Relaxation rate of a birth–death process with stimulated and spontaneous emission

A count n = 0, 1, 2, … rises by one at rate b(n) = 2(n + 1) (stimulated and spontaneous emission) and falls by one at rate d(n) = 6 min(n, 3) + 4 max(n − 3, 0) (service + impatience). Bound the generator's gap Δ, with no cut-off on n.

Bounds are rounded outwards (lower ones down, upper ones up), and the constant B in Hardy's inequality is rounded up. Percentages come from the printed bounds.

For any observable f, the differences f(n+1) − f(n) decay under a tridiagonal matrix whose row n is −d(n), a(n) = b(n) + d(n+1), −b(n+1). Constants drop out, so its lowest level is Δ. A positive trial vector with successive ratios v(n) gives Chen's Barta-type bound Δ ≥ inf κ(n), κ = a(n) − d(n)/v(n−1) − b(n+1)v(n).
With v = 1, κ = 2 for n ≥ 3, and runs 4, 4, 4, 2, 2, 2, …. Its least value is at n = 3, so Δ ≥ 2.
With v = 5/4, κ = 0.3n + 2.2 for n ≥ 3, and runs 3, 3.7, 4.4, 3.1, 3.4, 3.7, …. Its least value is at n = 0, so Δ ≥ 3.

From π(n+1)/π(n) = b(n)/d(n+1), the equilibrium π runs 0.665, 0.222, 0.074, 0.025, 0.0090, 0.0034, …, with median 0. Hardy's inequality gives Δ ≥ 1/(4B), where B is the largest product of a tail's probability and the resistance Σ1/(πb) between it and the median. From the unrounded π, the largest is 0.335 × 0.752 for n ≥ 1. So Δ ≥ 1/(4 × 0.252) ≥ 0.992.

To force κ ≥ x, take p(n) = b(n+1)v(n) from the pivots p(n) = a(n) − x − b(n)d(n)/p(n−1):
n | b | d | a | p at x = 3.62, rounded down | at 3.63, up
0 | 2 | 0 | 8 | 4.38 | 4.37
1 | 4 | 6 | 16 | 6.9 | 6.879
2 | 6 | 12 | 24 | 9.945 | 9.904
3 | 8 | 18 | 30 | 11.9 | 11.84
4 | 10 | 22 | 36 | 13.89 | 13.79
5 | 12 | 26 | 42 | 15.91 | 15.75
6 | 14 | 30 | 48 | 17.98 | 17.71
7 | 16 | 34 | 54 | 20.12 | 19.66
8 | 18 | 38 | 60 | 22.38 | 21.58
9 | 20 | 42 | 66 | 24.84 | 23.45
10 | 22 | 46 | 72 | 27.63 | 25.22
11 | 24 | 50 | 78 | 30.94 | 26.79
12 | 26 | 54 | 84 | 35 | 27.97
13 | 28 | 58 | 90 | – | 28.31
14 | 30 | 62 | 96 | – | 26.67
15 | 32 | 66 | 102 | – | 19.18
16 | 34 | 70 | 108 | – | −19.71
As p(12) ≥ (5/4)b(13), continue with v = 5/4. Then κ(13 + j) − 3.62 ≥ 0.3j + 2.48 ≥ 0, so Δ ≥ 3.62. The pivot −19.71 shows that a finite block has a level at or below 3.63, so Δ ≤ 3.63.

The same two tests, with x optimized:
pivots kept | tail v | Δ ≥ | Δ ≤ | width over the best upper bound | seconds
3 | 4/3 | 3.16 | 4.79 | 45% | 0.02
7 | 8/7 | 3.612 | 3.81 | 5.5% | 0.02
10 | 11/10 | 3.6243 | 3.671 | 1.3% | 0.02
13 | 11/10 | 3.62576 | 3.6363 | 0.29% | 0.02
16 | 11/10 | 3.62646 | 3.6286 | 0.059% | 0.02
20 | 21/20 | 3.62669 | 3.62690 | 0.0058% | 0.02
23 | 21/20 | 3.62669 | 3.62673 | 0.0011% | 0.02

So 3.62669 ≤ Δ ≤ 3.62673, a width of 0.0011% of the upper bound. Hardy reaches 27% of that bound, and v = 5/4 reaches 83%. The test function n has ⟨b⟩/Var n ≈ 3.02/0.816, about 1.02 times that bound (uncertified).